The one-dimensional exponential model of [He–H–H–He]²⁺

Four electrons on a continuous line repel by w(r) = exp(−r/2), in atomic units. Fixed nuclei of charges 2, 1, 1 and 2 at x = −3.75, −1.75, 0.75 and 3.75 attract each with v(x) = −2 exp(−|x + 3.75|/2) − exp(−|x + 1.75|/2) − exp(−|x − 0.75|/2) − 2 exp(−|x − 3.75|/2). E is the lowest triplet. Nuclear repulsion is not included.

Bounds, including those on v, orbital energies and Onsager's cost, are rounded outwards (lower ones down, upper ones up). Gaps and the percentage recovered come from the printed numbers.

Cutting the line at ±11 with Neumann conditions can only lower E, and v ≥ −0.068 outside. With one, two, three or four electrons out there, their repulsion dropped and the rest bounded as below, the energy is at least −5.003 − 0.068 = −5.071, −3.646 − 2 × 0.068 = −3.782, −1.976 − 3 × 0.068 = −2.180 or −4 × 0.068 = −0.272. So a lower bound for |x| < 11 holds on the whole line, up to −5.071.

At the nuclei, v(−3.75) = −2 − exp(−1) − exp(−2.25) − 2 exp(−3.75) = −2.520, v(−1.75) = −2 exp(−1) − 1 − exp(−1.25) − 2 exp(−2.75) = −2.150, v(0.75) = −2 exp(−2.25) − exp(−1.25) − 1 − 2 exp(−1.5) = −1.944 and v(3.75) = −2 exp(−3.75) − exp(−2.75) − exp(−1.5) − 2 = −2.334. Inside the cuts, orbitals 1 to 6 have energies of at least −1.976, −1.744, −1.581, −1.307, −0.927, −0.675. Dropping w gives E ≥ −2 × 1.976 − 1.744 − 1.581 = −7.277.

Onsager: w is positive definite, so the four electrons with countercharges 1, 0.7, 0.7 and 0.9 at −3.75, −1.75, 0.75 and 3.75 have energy ≥ 0, self-terms included. In place of their repulsion, v becomes −exp(−|x + 3.75|/2) − 0.3 exp(−|x + 1.75|/2) − 0.3 exp(−|x − 0.75|/2) − 1.1 exp(−|x − 3.75|/2), at a cost of ½(4 + 1² + 0.7² + 0.7² + 0.9²)w(0) + 0.7w(2) + 0.49w(2.5) + 0.63w(3) + 0.7w(4.5) + 0.63w(5.5) + 0.9w(7.5) ≤ 4.069. The new levels inside the cuts give E ≥ −2 × 0.806 − 0.781 − 0.529 − 4.069 = −6.991, recovering 21% of w's effect (about 1.38).

A preliminary trial state gives E ≤ −5.89. Bazley's inequality w ≥ P[P(w + c)⁻¹P]⁻¹P − c holds for any projection P and shift c > 0. If P keeps the orbital products with energy under the cutoff −5.89 + 6c, all others stay at or above −5.89, and a finite matrix gives the bound. Projected singly, the pairs in the orbitals (1,1,2,3), even or odd under exchange, would trade means for harmonic means:
pair | number | ⟨w⟩ | 1/⟨1/(w + 0.05)⟩ − 0.05
(1,1) even | 1 | 0.594 | 0.481
(1,2) odd | 1.5 | 0.119 − 0.020 ≈ 0.099 | 0.063
(1,2) even | 0.5 | 0.119 + 0.020 ≈ 0.139 | 0.068
(1,3) odd | 1.5 | 0.321 − 0.085 ≈ 0.236 | 0.134
(1,3) even | 0.5 | 0.321 + 0.085 ≈ 0.406 | 0.166
(2,3) odd | 1 | 0.296 − 0.122 ≈ 0.174 | 0.100
First order is about −7.277 + 0.594 + 1.5 × 0.099 + 0.5 × 0.139 + 1.5 × 0.236 + 0.5 × 0.406 + 0.174 ≈ −5.734. The cutoff −5.59 keeps 57 triplets and gives −5.924. The best trial state's main configurations in the first eight orbitals have these uncertified weights.
orbitals | energy | in that matrix's lowest state | in the best trial state
(1,1,2,3) | −2 × 1.976 − 1.744 − 1.581 = −7.277 | 0.7513 | 0.7513
(1,1,2,4) | −2 × 1.976 − 1.744 − 1.307 = −7.003 | 0.1615 | 0.1565
(1,2,3,4) | −1.976 − 1.744 − 1.581 − 1.307 = −6.608 | 0.0292 | 0.0286
(1,1,2,5) | −2 × 1.976 − 1.744 − 0.927 = −6.623 | 0.0198 | 0.0189
(1,2,3,5) | −1.976 − 1.744 − 1.581 − 0.927 = −6.228 | 0.0065 | 0.0080
(1,2,3,3) | −1.976 − 1.744 − 2 × 1.581 = −6.882 | 0.0104 | 0.0073
(1,2,3,6) | −1.976 − 1.744 − 1.581 − 0.675 = −5.976 | 0.0028 | 0.0037
all others | – | 0.0185 | 0.0257

Rayleigh–Ritz with walls at ±11 gives upper bounds, and gaps are relative to w's effect, 1.38.
c | cutoff | Neumann states | lower | upper | gap | time
0.05 | −5.59 | 57 | −5.924 | −5.889 | 2.5% | 80 ms
0.15 | −4.99 | 161 | −5.908 | −5.894 | 1.0% | 0.12 s
0.3 | −4.09 | 482 | −5.9014 | −5.8961 | 0.38% | 0.28 s
0.5 | −2.89 | 1457 | −5.8992 | −5.8968 | 0.17% | 1.9 s
So −5.8992 ≤ E ≤ −5.8968. The trial state has ⟨Σw⟩ ≈ 1.26 and largest natural occupations 1.969, 1.000, 0.998, 0.027, with 1.41, 0.74, 0.82 and 1.03 electrons nearest to x = −3.75, −1.75, 0.75 and 3.75.

Moving the four nuclei gives:
spacings | nuclear repulsion | that plus E
1, 1.5, 2 | 3.7633 | [−3.6359, −3.6283]
1.5, 2, 2.5 | 2.6431 | [−3.9012, −3.8951]
2, 2.5, 3 | 1.90125 | [−3.9980, −3.9955]
2.5, 3, 3.5 | 1.3935 | [−4.0245, −4.0197]
3.5, 4, 4.5 | 0.7792 | [−3.9947, −3.9861]
So along this path the total has a local minimum between (2, 2.5, 3) and (3.5, 4, 4.5).